The 2pπ level of AlH¹³⁺ at R = 1.5 bohr

An electron in ℝ³ has H = −½Δ − 13/r_A − 1/r_B in atomic units, with A and B fixed 1.5 apart. In ξ = (r_A+r_B)/1.5 and η = (r_B−r_A)/1.5, 2pπ has axial angular momentum m = 1, no node in ξ and no node in η. We enclose the 2pπ eigenvalue E.

Bounds are rounded outwards (lower ones down, upper ones up). Gaps and percentages come from the printed numbers, unless stated otherwise.

At R = 0 the level is the 2p state of charge 14, at −49/2. At large R, 2pπ becomes A's n = 2 parabolic state with n₁ = 0, n₂ = 0, at −169/8. The multipole series −169/8 − 1/R + 6/(169R³) estimates −21.78115, without proof.

With E = −(8/9)p², 2r_Ar_B(H−E) splits into
X = −∂(ξ²−1)∂ + 1/(ξ²−1) + p²(ξ²−1) − 21ξ on ξ > 1 and Y = −∂(1−η²)∂ + 1/(1−η²) + p²(1−η²) − 18η on |η| < 1.
Let α be X's lowest eigenvalue, and β Y's lowest. Both grow with p, and they cancel at the p of 2pπ. So any p and λ with α ≥ λ ≥ −β prove E ≥ −(8/9)p², and the reverse inequalities prove the reverse.

For a lower bound take p = 4.97 and λ = −3.4, and put ν = 21/2p = 150/71 and x = 9.94(ξ−1). Expand in Laguerre functions, f = √x e^(−x/2) Σ cₖLₖ⁽¹⁾(x), whose squared norms go as the binomials C(k+1,1). X is the diagonal 19.88(k+1) − ν(ν−1) − 21, plus D†D with D = x d/dx + x/2 − 79/71, minus 4.97/(x+19.88). D†D is a sum of squares that link neighbouring k. The last term is −1/4 plus more squares, since f²x/(x+19.88) is the minimum of (f−d)² + xd²/19.88 over a second series d with coefficients dₖ. Dropping the squares that reach k ≥ 2 can only lower X + 3.4. It leaves a diagonal tail ≥ 39.4 and this form, exact in the proof and rounded here:
−0.3207c₀² + 39.12c₁² + (0.6127c₀ + 2c₁)² + 0.25(c₀ − d₀)² + 0.5(c₁ − d₁)² + 0.02515(d₀ − d₁)².
Gaussian elimination, here and below on the exact form, gives the pivots 0.275 (d₀), 0.0775 (c₀), 0.516 (d₁), 24.2 (c₁). Each negative one counts an eigenvalue under λ, and with no negative pivot, α ≥ −3.4.

On series Σ (2l+1)uₗPₗ⁽¹⁾(η) of associated Legendre functions, Y − 3.4 has the form Σ C(l+1,2)[(2l+1)(l²+l−21.4)uₗ² + 18(l+2)(uₗ−uₗ₊₁)² + 24.7009(l+2)(l+3)(uₗ−uₗ₊₂)²/(2l+3)]. Dropping the squares that reach l ≥ 9 leaves a tail ≥ 68.6 and this symmetric 8×8 band matrix:
l | diagonal | to l+1 | to l+2 | pivot
1 | 55.08 | −54 | −59.28 | 55.1
2 | 250.7 | −216 | −211.7 | 198
3 | 914.5 | −540 | −494.0 | 471
4 | 2649 | −1080 | −943.1 | 947
5 | 6479 | −1890 | −1596 | 1926
6 | 13971 | −3024 | −2490 | 5385
7 | 23688 | −4536 | – | 15216
8 | 37993 | – | – | 33238
With no negative pivot, β ≥ 3.4 and E ≥ −(8/9)(4.97)² ≥ −21.96.

For an upper bound keep every square, but set the coefficients with k ≥ 2 or l ≥ 9 to zero, which can only raise α and β. At p = 4.94, λ = −3.45 and ν = 525/247, X + 3.45 gives
−0.4323c₀² + 38.66c₁² + (0.6255c₀ + 2c₁)² + 2(−0.3745c₁)² + 0.25(c₀ − d₀)² + 0.5(c₁ − d₁)² + 0.02530(d₀ − d₁)² + 0.07591d₁²,
which is about −0.016 at (d₀, c₀, d₁, c₁) = (1, 1, 0, 0), so α < −3.45. Y − 3.45 gives Σ C(l+1,2)[(2l+1)(l²+l−21.45)uₗ² + 18(l+2)(uₗ−uₗ₊₁)² + 24.4036(l+2)(l+3)(uₗ−uₗ₊₂)²/(2l+3)], which is about −12707 at (u₁, u₂, u₃, u₄, u₅, u₆, u₇, u₈) = (200, 128, 68, 30, 12, 4, 1, 0). So β < 3.45 and E < −21.69.

Keeping N Laguerre and L Legendre terms, and tuning p, gives these bounds on E. The spreads are the distances between the two bounds on α, and on β, at the true p.
N | L | α spread | β spread | lower | upper | gap/(−E) | time
0 | 0 | – | – | −77.7 | none | – | 7 ms
2 | 2 | 0.0002 | 25 | −65.1 | −15.1 | 230% | 8 ms
2 | 4 | 0.0002 | 8 | −36.1 | −20.6 | 71% | 10 ms
2 | 6 | 0.0002 | 0.6 | −22.48 | −21.72 | 3.5% | 8 ms
2 | 8 | 0.0002 | 0.01 | −21.793 | −21.780 | 0.060% | 8 ms
2 | 10 | 0.0002 | 8×10⁻⁵ | −21.78196 | −21.78160 | 0.0017% | 8 ms
3 | 12 | 1×10⁻⁶ | 3×10⁻⁷ | −21.7816455 | −21.7816438 | 7.8×10⁻⁶% | 9 ms
The first row, with no squares, solves 4p + 10.5/p − 110.25/p² = 37.25. With long cuts but one whole group of squares omitted, the bound is −44.9 without p²(1−η²) (106% too low), −26.0 without 18(1−η) (19% too low), −22.14 without D†D (1.6% too low) and −21.807 without the differences of the dₖ (0.12% too low). The estimate −21.78115 was 0.0023% too high.

Uncertified, the eigenfunctions of X and Y for 2pπ have ⟨ξ⟩ = 1.214, ⟨ξ²⟩ = 1.496, ⟨η⟩ = 0.806 and ⟨η²⟩ = 0.668. So ⟨1/r_A⟩ = (4/3)(1.214 + 0.806)/(1.496 − 0.668) = 3.25, ⟨1/r_B⟩ = (4/3)(1.214 − 0.806)/(1.496 − 0.668) = 0.657. Their unrounded values give ⟨−½Δ⟩ = 21.1 and, by the virial theorem, dE/dR = 0.42.

Stretching AlH¹³⁺ in 2pπ, cuts that reach a gap of 0.01% before rounding give:
R | p | N | L | E
0.8 | 2.7 | 3 | 7 | [−22.312, −22.310]
1.5 | 5.0 | 2 | 9 | [−21.783, −21.781]
2.5 | 8.2 | 2 | 12 | [−21.524, −21.522]
4 | 13 | 2 | 14 | [−21.376, −21.374]
6 | 20 | 2 | 17 | [−21.293, −21.291]
12 | 39 | 2 | 24 | [−21.210, −21.207]